The critical coupling of a confined well in two dimensions

(a) A particle in two dimensions is kept in r < 1, with ∂ψ/∂n = −2ψ at r = 1. It has H = p² − λv, with ħ = 1 and v = r²(1 − r²). Enclose the coupling λ₁ above which it has a negative level.
(b) Enclose the coupling λ₁ above which it has a negative level with angular momentum ℓ = 1. The rest is as in (a).
(c) Enclose the coupling λ₁ above which it has a negative level with angular momentum ℓ = 2. The rest is as in (a).

Bounds are rounded outwards (lower ones down, upper ones up), and β is rounded up. Gaps and percentages come from the rounded numbers as printed.

(a) The lowest state f is radial. Here ∇²f = f″ + f′/r, with weight r. The wall sets f′(1) = −2f(1). Let G invert f ↦ −∇²f; here Grⁿ = ((n + 4)/2 − rⁿ⁺²)/((n + 2)²). Then 1/λ₁ is the top eigenvalue of the positive Birman–Schwinger operator K = Gv. The trace of K is (Gv)(0) = 3/16 − 1/9 = 11/144, so λ₁ ≥ 144/11 > 13.09090.

For f > 0 and g = Kf, −∇²g = vf, so Barta's inequality and the Rayleigh quotient of g give inf f/g ≤ λ₁ ≤ ∫vfg/∫vg². Integrals use ∫rⁿ = 1/(n + 2) with the weight.

With f = 2 − r², vf = 2r² − 3r⁴ + r⁶ and g = (1/192)h, where h = 23 − 24r⁴ + 16r⁶ − 3r⁸.
  (23 − 24r⁴ + 16r⁶ − 3r⁸)(f/g − 1527/100) = 3279/100 − 192r² + 9162r⁴/25 − 6108r⁶/25 + 4581r⁸/100 = (r² − 5/12)²[(1 − r²)(32067/200 − 4581r²/100) + 40647/1600] + (r² − 457/640)² + 8281/245760 ≥ 0
  ∫vfh = 23/2 − 23/2 − 25/8 + 52/5 − 13/2 + 25/14 − 3/16 = 1329/560
  ∫vh² = 529/4 − 529/6 − 138 + 184 − 149/6 − 603/7 + 73 − 248/9 + 21/4 − 9/22 = 20369/693
So λ₁ ≥ 1527/100 = 15.27 and λ₁ ≤ 192·(1329/560)/(20369/693) < 15.50250.

By the trace, K's other eigenvalues are at most 11/144 − 101845/1578852 ≤ 0.012 = β. This f has ∫vf² = 1 − 4/3 + 5/8 − 1/10 = 23/120, and Temple's inequality for K gives λ₁ ≥ (∫vfg − β∫vf²)/(∫vg² − β∫vfg) = (443/35840 − 0.012·(23/120))/(20369/25546752 − 0.012·(443/35840)) > 15.50160.

So 15.50160 ≤ λ₁ ≤ 15.50250, a gap of 0.0058% of λ₁ itself. Numerically (uncertified) λ₁ ≈ 15.502364. On the same scale the lower bounds 13.09090, 15.27000 and 15.50160 miss it by 16%, 1.5% and 0.0049%, and the upper by 0.00088%.

(b) Writing ψ = re^(iθ)f(r) makes f a radial function in 4 dimensions, with ∇²f = f″ + 3f′/r and weight r³. The wall sets f′(1) = −3f(1). Let G invert f ↦ −∇²f; here Grⁿ = ((n + 5)/3 − rⁿ⁺²)/((n + 2)(n + 4)). The trace of K is (Gv)(0) = 7/72 − 1/16 = 5/144, so λ₁ ≥ 144/5 = 28.8.

Integrals use ∫rⁿ = 1/(n + 4) with the weight.

With f = 5 − 3r², vf = 5r² − 8r⁴ + 3r⁶ and g = (1/720)h, where h = 89 − 150r⁴ + 120r⁶ − 27r⁸.
  (89 − 150r⁴ + 120r⁶ − 27r⁸)(f/g − 187/5) = 1357/5 − 2160r² + 5610r⁴ − 4488r⁶ + 5049r⁸/5 = (r² − 1/4)²[(1 − r²)(29733/10 − 5049r²/5) + 5603/80] + 512(r² − 3/8)² + (2353/256 − 431r²/80) ≥ 0
  ∫vfh = 445/6 − 89 − 483/10 + 150 − 1545/14 + 36 − 9/2 = 841/105
  ∫vh² = 7921/6 − 7921/8 − 2670 + 4005 − 1833/7 − 26847/8 + 3250 − 1449 + 7209/22 − 243/8 = 269099/1848
So λ₁ ≥ 187/5 = 37.4 and λ₁ ≤ 720·(841/105)/(269099/1848) < 39.604.

By the trace, K's other eigenvalues are at most 5/144 − 269099/10657152 ≤ 0.0095 = β. This f has ∫vf² = 25/6 − 55/8 + 39/10 − 3/4 = 53/120, and Temple's inequality for K gives λ₁ ≥ (∫vfg − β∫vf²)/(∫vg² − β∫vfg) = (841/75600 − 0.0095·(53/120))/(269099/958003200 − 0.0095·(841/75600)) > 39.542.

So 39.542 ≤ λ₁ ≤ 39.604, a gap of 0.16% of λ₁ itself. Numerically (uncertified) λ₁ ≈ 39.5874. On the same scale the lower bounds 28.800, 37.400 and 39.542 miss it by 27%, 5.5% and 0.11%, and the upper by 0.042%.

(c) Writing ψ = r²e^(2iθ)f(r) makes f a radial function in 6 dimensions, with ∇²f = f″ + 5f′/r and weight r⁵. The wall sets f′(1) = −4f(1). Let G invert f ↦ −∇²f; here Grⁿ = ((n + 6)/4 − rⁿ⁺²)/((n + 2)(n + 6)). The trace of K is (Gv)(0) = 1/16 − 1/24 = 1/48, so λ₁ ≥ 48.

Integrals use ∫rⁿ = 1/(n + 6) with the weight.

With f = 3 − 2r², vf = 3r² − 5r⁴ + 2r⁶ and g = (1/96)h, where h = 4 − 9r⁴ + 8r⁶ − 2r⁸.
  (2 − r²)(2 + r² − 4r⁴ + 2r⁶)(f/g − 67) = 20 − 192r² + 603r⁴ − 536r⁶ + 134r⁸ = (r² − 1/5)²[(1 − r²)(1742/5 − 134r²) + 607/25] + 32(r² − 1477/4000)² + 364871/500000 ≥ 0
  ∫vfh = 3/2 − 2 − 19/12 + 69/14 − 4 + 13/9 − 1/5 = 113/1260
  ∫vh² = 2 − 8/5 − 6 + 68/7 + 1/16 − 209/18 + 61/5 − 6 + 3/2 − 2/13 = 7327/65520
So λ₁ ≥ 67 and λ₁ ≤ 96·(113/1260)/(7327/65520) = 564096/7327 < 76.99.

By the trace, K's other eigenvalues are at most 1/48 − 7327/564096 ≤ 0.0079 = β. This f has ∫vf² = 9/8 − 21/10 + 4/3 − 2/7 = 61/840, and Temple's inequality for K gives λ₁ ≥ (∫vfg − β∫vf²)/(∫vg² − β∫vfg) = (113/120960 − 0.0079·(61/840))/(7327/603832320 − 0.0079·(113/120960)) > 75.83.

So 75.83 ≤ λ₁ ≤ 76.99, a gap of 1.5% of λ₁ itself. Numerically (uncertified) λ₁ ≈ 76.792. On the same scale the lower bounds 48.00, 67.00 and 75.83 miss it by 37%, 13% and 1.3%, and the upper by 0.26%.